XY network of six spins with a staggered mode

With Pauli matrices X, Y, Z, and no cut-off on the quanta, whose energy is the unit,
H = h + a†a + gV(a + a†), g = 0.2,
h = X₁X₂ + Y₁Y₂ + X₁X₅ + Y₁Y₅ + X₂X₃ + Y₂Y₃ + X₂X₆ + Y₂Y₆ + X₃X₄ + Y₃Y₄ + X₄X₅ + Y₄Y₅ + X₄X₆ + Y₄Y₆,
V = X₁ − X₂ + X₃ + X₄ − X₅ + X₆.
Enclose the lowest energy E.

Bounds are rounded outwards (lower ones down, upper ones up). Gaps come from the printed numbers.

h has the lowest level −7.9152. With |A|² = A†A, dropping |a + gV|² leaves h − 0.04V² ≥ −8.300, where
V² = 6 − 2(X₁X₂ − X₁X₃ − X₁X₄ + X₁X₅ − X₁X₆ + X₂X₃ + X₂X₄ − X₂X₅ + X₂X₆ − X₃X₄ + X₃X₅ − X₃X₆ + X₄X₅ − X₄X₆ + X₅X₆).
The bound ignores the commutators
C = [h, V] = 2i(Y₁Z₂ − Z₁Y₂ + Y₁Z₅ − Z₁Y₅ − Y₂Z₃ + Z₂Y₃ − Y₂Z₆ + Z₂Y₆ − Y₃Z₄ − Z₃Y₄ + Y₄Z₅ − Z₄Y₅ − Y₄Z₆ − Z₄Y₆),
D = [V, C] = −8(Y₁Y₂ + Z₁Z₂ + Y₁Y₅ + Z₁Z₅ + Y₂Y₃ + Z₂Z₃ + Y₂Y₆ + Z₂Z₆ + Y₃Y₄ − Z₃Z₄ + Y₄Y₅ + Z₄Z₅ + Y₄Y₆ − Z₄Z₆),
C†C = 56 − 8(X₁X₂ − Y₁Y₃ − Z₁Z₃ − Y₁Y₄ − Z₁Z₄ + X₁X₅ − Y₁Y₆ − Z₁Z₆ + X₂X₃ − Y₂Y₅ − Z₂Z₅ + X₂X₆ − X₃X₄ − Y₃Y₅ + Z₃Z₅ + X₄X₅ − X₄X₆ − Y₅Y₆ + Z₅Z₆) + 16(Y₂Y₄ − Z₂Z₄ + Y₃Y₆ + Z₃Z₆) − 8(Y₁Z₂Y₃Z₄ + Y₁Z₂Z₃Y₄ − Z₁Y₂Y₃Z₄ − Z₁Y₂Z₃Y₄ + Y₁Y₂Z₃Z₅ − Y₁Z₂Y₃Z₅ − Z₁Y₂Z₃Y₅ + Z₁Z₂Y₃Y₅ − Y₁Z₂Y₄Z₅ + Y₁Z₂Z₄Y₅ + Z₁Y₂Y₄Z₅ − Z₁Y₂Z₄Y₅ + Y₁Z₂Y₄Z₆ + Y₁Z₂Z₄Y₆ − Z₁Y₂Y₄Z₆ − Z₁Y₂Z₄Y₆ + Y₁Y₂Z₅Z₆ − Y₁Z₂Z₅Y₆ − Z₁Y₂Y₅Z₆ + Z₁Z₂Y₅Y₆ + Y₁Y₃Z₄Z₅ + Y₁Z₃Y₄Z₅ − Z₁Y₃Z₄Y₅ − Z₁Z₃Y₄Y₅ + Y₁Y₄Z₅Z₆ + Y₁Z₄Z₅Y₆ − Z₁Y₄Y₅Z₆ − Z₁Z₄Y₅Y₆ + Y₂Z₃Y₄Z₅ − Y₂Z₃Z₄Y₅ − Z₂Y₃Y₄Z₅ + Z₂Y₃Z₄Y₅ − Y₂Y₃Z₄Z₆ − Y₂Z₃Z₄Y₆ + Z₂Y₃Y₄Z₆ + Z₂Z₃Y₄Y₆ + Y₂Y₄Z₅Z₆ − Y₂Z₄Y₅Z₆ − Z₂Y₄Z₅Y₆ + Z₂Z₄Y₅Y₆) + 16(Y₂Z₃Y₄Z₆ − Z₂Y₃Z₄Y₆).

Eigenstates have ⟨[H, Va]⟩ = ⟨(C − V)a − gV²⟩ = 0. Adding cg times this and its adjoint turns the square into |a + g(1 − c)V − gcC|², and leaves h − g²[(1 + c²)V² − c(1 − c)D + c²C†C]. Its lowest level, a lower bound on E for any c, is at least −8.235 at c = 0.05, −8.196 at 0.1, −8.182 at 0.15, −8.192 at 0.2 and −8.228 at 0.25 (near the best of eleven values tried, 20 ms in all). For c = 0.15 the operator is
h − 0.0409V² + 0.0051D − 0.0009C†C.

The adiabatic bound works with the coordinate q = (a + a†)/2 instead. The zero-point energy of an oscillator of frequency κ gives a†a ≥ (1 − κ²)q² − (1 − κ)/2, and what is left can be minimized at each q. The lowest level of h + 0.4qV is concave in q, so it lies above its chords, and its slope is at most 2.4 in size. At q = 0, ±0.2, …, ±1.4 it is at least −7.916, −7.954, −8.06, −8.216, −8.408, −8.624, −8.858, −9.106. With κ = 0.55 the worst piece is −7.64 − 0.96q + 0.6975q² − 0.225, at q ≈ 0.688, so E ≥ −8.196. A finer and wider grid gives −8.192 at κ = 0.55, and a coherent state at q = 0 gives E ≤ −7.915.

Ritz gives −8.050 with 1 quantum, −8.0737 with 2 and −8.078445 with 4. From below, E ≥ x if every 64×64 pivot Fₙ = h + n − x − (n + 1)g²VFₙ₊₁⁻¹V is positive, where a completed square shows Fₙ ≥ n/2 for large n. With that and Ritz at 18 quanta, E is in [−8.0785103, −8.0785102] (0.1 s). Relative to the shift from h's level (≈ 0.163) the gaps are 136% (square), 63% (commutator) and 70% (adiabatic).

uncertified means | h | V² | D | C†C
lowest level at c = 0 | −7.89 | 10.15 | 38.31 | 74.90
at c = 0.15 | −7.89 | 10.27 | 37.79 | 74.55
Ritz state, with ⟨a†a⟩ ≈ 0.11 | −7.80 | 10.01 | 36.88 | 79.36

As g varies, with the lower bounds on the left:
g | square | commutator (c) | adiabatic (κ) | E | coherent state
0.05 | −7.938 | −7.931 (0.15) | −7.931 (0.97) | [−7.924, −7.923] | −7.915
0.1 | −8.007 | −7.977 (0.15) | −7.978 (0.88) | [−7.952, −7.951] | −7.915
0.15 | −8.126 | −8.059 (0.15) | −8.063 (0.75) | [−8.001, −8.000] | −7.915
0.2 | −8.300 | −8.182 (0.15) | −8.192 (0.55) | [−8.079, −8.078] | −7.915
0.3 | −8.839 | −8.598 (0.15) | −8.672 (0.25) | [−8.391, −8.390] | −8.232
0.4 | −9.969 | −9.692 (0.1) | −10.038 (0.05) | [−9.584, −9.583] | −9.548